Exactly solvable pieces for the spin-1 Heisenberg model on a six-coordinated hexagonal net, J = (1, 1/2)

Spins 1 sit on an infinite six-coordinated hexagonal net. Its 3D cell has six sites (A1 to A6), and A3(0,1,0) is A3 shifted by (0,1,0) cells. Each cell's 18 bonds form two symmetry classes:
class 1, J₁ = 1: A1–A2, A1–A6, A2–A6, A3–A4, A3–A5, A4–A5 (making triangles)
class 2, J₂ = 1/2: A1–A3(0,1,0), A1–A3(0,1,1), A1–A4(−1,0,0), A1–A4(−1,0,1), A2–A3, A2–A3(0,0,1), A2–A5(−1,0,0), A2–A5(−1,0,1), A4–A6, A4–A6(0,0,−1), A5–A6(0,−1,0), A5–A6(0,−1,−1) (making one-dimensional strands)
H = Σ J Sᵢ·Sⱼ counts each bond once, with ħ = 1. Bound the ground-state energy per site, e.

Decimal bounds are rounded outwards (lower ones down, upper ones up). Gaps and percentages come from the printed numbers.

Let cₖ be the mean of ⟨S·S⟩ over class k. The classes have 1 and 2 bonds per site, so e = c₁ + c₂. An operator inequality on a small piece, averaged over its symmetry copies, constrains c₁ and c₂ in any state. Minimizing e under such constraints gives a lower bound. A piece's sites are numbered as listed, and a sum of spins shares its letter with its quantum number.

Single bonds allow −2 ≤ c₁, c₂ ≤ 1, so e ≥ −4, with the optimum c = (−2, −2).

Stars.
(a) On the four-arm star {A1, A2, A6, A3(0,1,0), A4(−1,0,0)}, K = S₂+S₃+S₄+S₅ and T = S₁+K give S₁·K = (1/2)T(T+1) − (1/2)K(K+1) − 1, with minimum −5 at (K, T) = (4, 3) (next −4 at (3, 2), then −3 at (2, 1)). Its bonds 1–2, 1–3 (class 1) and 1–4, 1–5 (class 2) give 2c₁ + 2c₂ ≥ −5, which the last optimum's −8 violates.
By (a), e = (1/2)(2c₁ + 2c₂) ≥ −5/2, now at c = (−3/2, −1).

Simplices.
(b) On the triangle {A1, A2, A6}, T = S₁+S₂+S₃ gives S₁·S₂ + S₁·S₃ + S₂·S₃ = (1/2)T(T+1) − 3, with minimum −3 at T = 0 (next −2 at 1, then 0 at 2). Its three bonds of class 1 give 3c₁ ≥ −3, which the last optimum's −9/2 violates.
The new optimum also rests on a piece of an earlier kind.
(c) The four-arm star {A1, A3(0,1,0), A4(−1,0,0), A3(0,1,1), A4(−1,0,1)} has the levels of (a). Its four bonds of class 2 give 4c₂ ≥ −5, which the last optimum's −4 satisfies.
By (c) and (b), e = (1/4)(4c₂) + (1/3)(3c₁) ≥ −5/4 − 1 = −9/4, now at c = (−1, −5/4).

Complete multipartite pieces gain nothing, as c = (−1, −5/4) still satisfies both inequalities kept for these pieces: 4c₂ ≥ −6, from equal weights on the square {A1, A1(0,0,1), A3(0,1,1), A4(−1,0,1)} (opposite corners first); and 2c₁ + 2c₂ ≥ −6, from equal weights on the square {A1, A5(−1,0,0), A2, A4(−1,0,0)} (opposite corners first).

Pieces with weighted inner bonds.
(d) On the 5-site piece {A1, A3(0,1,0), A4(−1,0,0), A2, A6}, K = S₄+S₅, L = S₂+S₃+K and T = S₁+L give 2S₁·L + S₄·S₅ = T(T+1) − L(L+1) + (1/2)K(K+1) − 4, with minimum −9 at (K, L, T) = (1, 3, 2) and (2, 4, 3) (next −8 at (0, 2, 1)). Its bonds 1–4, 1–5, 4–5 (class 1) and 1–2, 1–3 (class 2), counted with their weights, give 5c₁ + 4c₂ ≥ −9, which the last optimum's −10 violates.
(e) On the 7-site piece {A1, A3(0,1,0), A4(−1,0,0), A3(0,1,1), A4(−1,0,1), A2, A6}, K = S₆+S₇, L = S₂+S₃+S₄+S₅+K and T = S₁+L give S₁·L + S₆·S₇ = (1/2)T(T+1) − (1/2)L(L+1) + (1/2)K(K+1) − 3, with minimum −7 at (K, L, T) = (0, 4, 3) and (1, 5, 4) (next −6). Its bonds 1–6, 1–7, 6–7 (class 1) and 1–2, 1–3, 1–4, 1–5 (class 2) give 3c₁ + 4c₂ ≥ −7, which the last optimum's −8 violates.
By (d) and (e), e = (1/8)(5c₁ + 4c₂) + (1/8)(3c₁ + 4c₂) ≥ −9/8 − 7/8 = −2, now at c = (−1, −1).

Trial states give upper bounds.
Point the spins in a plane, with A1 at 0°, A2 at 120°, A3 at 300°, A4 at 60°, A5 at 180°, A6 at 240°, and turn them by 240°, 240° and 0° per cell along the three axes. Then c₁ = cos 120° and c₂ = cos 180°, so e ≤ −3/2 = −1.5.
Put A3 and A6 down and A1, A2, A4 and A5 up, reversing with each step along the first axis. Then 4 of 6 and 12 of 12 bonds are antiparallel, so c = (−1/3, −1) and e ≤ −4/3 < −1.3333.
On each antiparallel bond, with i up and j down, now apply exp(−2iθ SˣᵢSʸⱼ), and write s = sin θ, u = cos θ. These gates commute, and a partner of spin S shortens a site's mean spin by u^(2S). Summing 2S over a site's partners gives m = 10 (A1, A2, A4, A5) and 12 (A3, A6). With g = uᵐ⁻¹, a gated bond's ⟨S·S⟩ is multiplied by gᵢgⱼ + s(gᵢ + gⱼ), and any other's by u^(2S) for each partner that its ends don't share:
  c₁ = (1/3)u¹⁶ − (2/3)u²⁰ − (2/3)su⁹ − (2/3)su¹¹
  c₂ = −(1/3)u¹⁸ − (2/3)u²⁰ − (4/3)su⁹ − (2/3)su¹¹
At s = 0.11, c ≈ (−0.42586, −1.09643) and e ≤ −1.5222.

Each row keeps the pieces above it, except in the last column. Gaps run from the exact fractions above to the −1.5222 of the gated state, relative to its magnitude.
pieces added | inequalities kept for these pieces (the strongest for each left side) | e ≥ | gap | e ≥ from these and single bonds
single bonds | 4 | −4.0000 | 163% | −4.0000
stars | 6 | −2.5000 | 64% | −2.5000
simplices | 1 | −2.2500 | 48% | −3.0000
complete multipartite pieces | 2 | −2.2500 | 48% | −3.0000
pieces with weighted inner bonds | 14 | −2.0000 | 31% | −2.0000
The last column also rests on:
  for simplices, e = c₂ + (1/3)(3c₁) ≥ −2 − 1 = −3
  for complete multipartite pieces, e = (1/2)(2c₁ + 2c₂) ≥ −3
Of the inequalities kept in all rows together, 16 aren't printed above, as no bound in the table needs them.

So −2.0000 ≤ e ≤ −1.5222. The gated state leaves slack 2.4850 in (d) and 1.3367 in (e). Multiplied by 1/8 and 1/8, that is 65% and 35% of the gap of 0.4778. With e ≤ −1.5222, single bonds and the lettered inequalities force −1.000 ≤ c₁ ≤ −0.272; −1.250 ≤ c₂ ≤ −0.522.

Varying J₂ alone also uses:
  5c₁ + 8c₂ ≥ −13, from weights 2 (1–2, 1–3, 1–4, 1–5, 1–6, 1–7) and 1 (6–7) on the 7-site piece {A1, A3(0,1,0), A4(−1,0,0), A3(0,1,1), A4(−1,0,1), A2, A6}
The bound is then a broken line:
J₂ | optimal c | e ≥
0 to 4/5 | (−1, −1) | −1 − 2J₂
4/5 to 2 | (−3/5, −5/4) | −3/5 − (5/2)J₂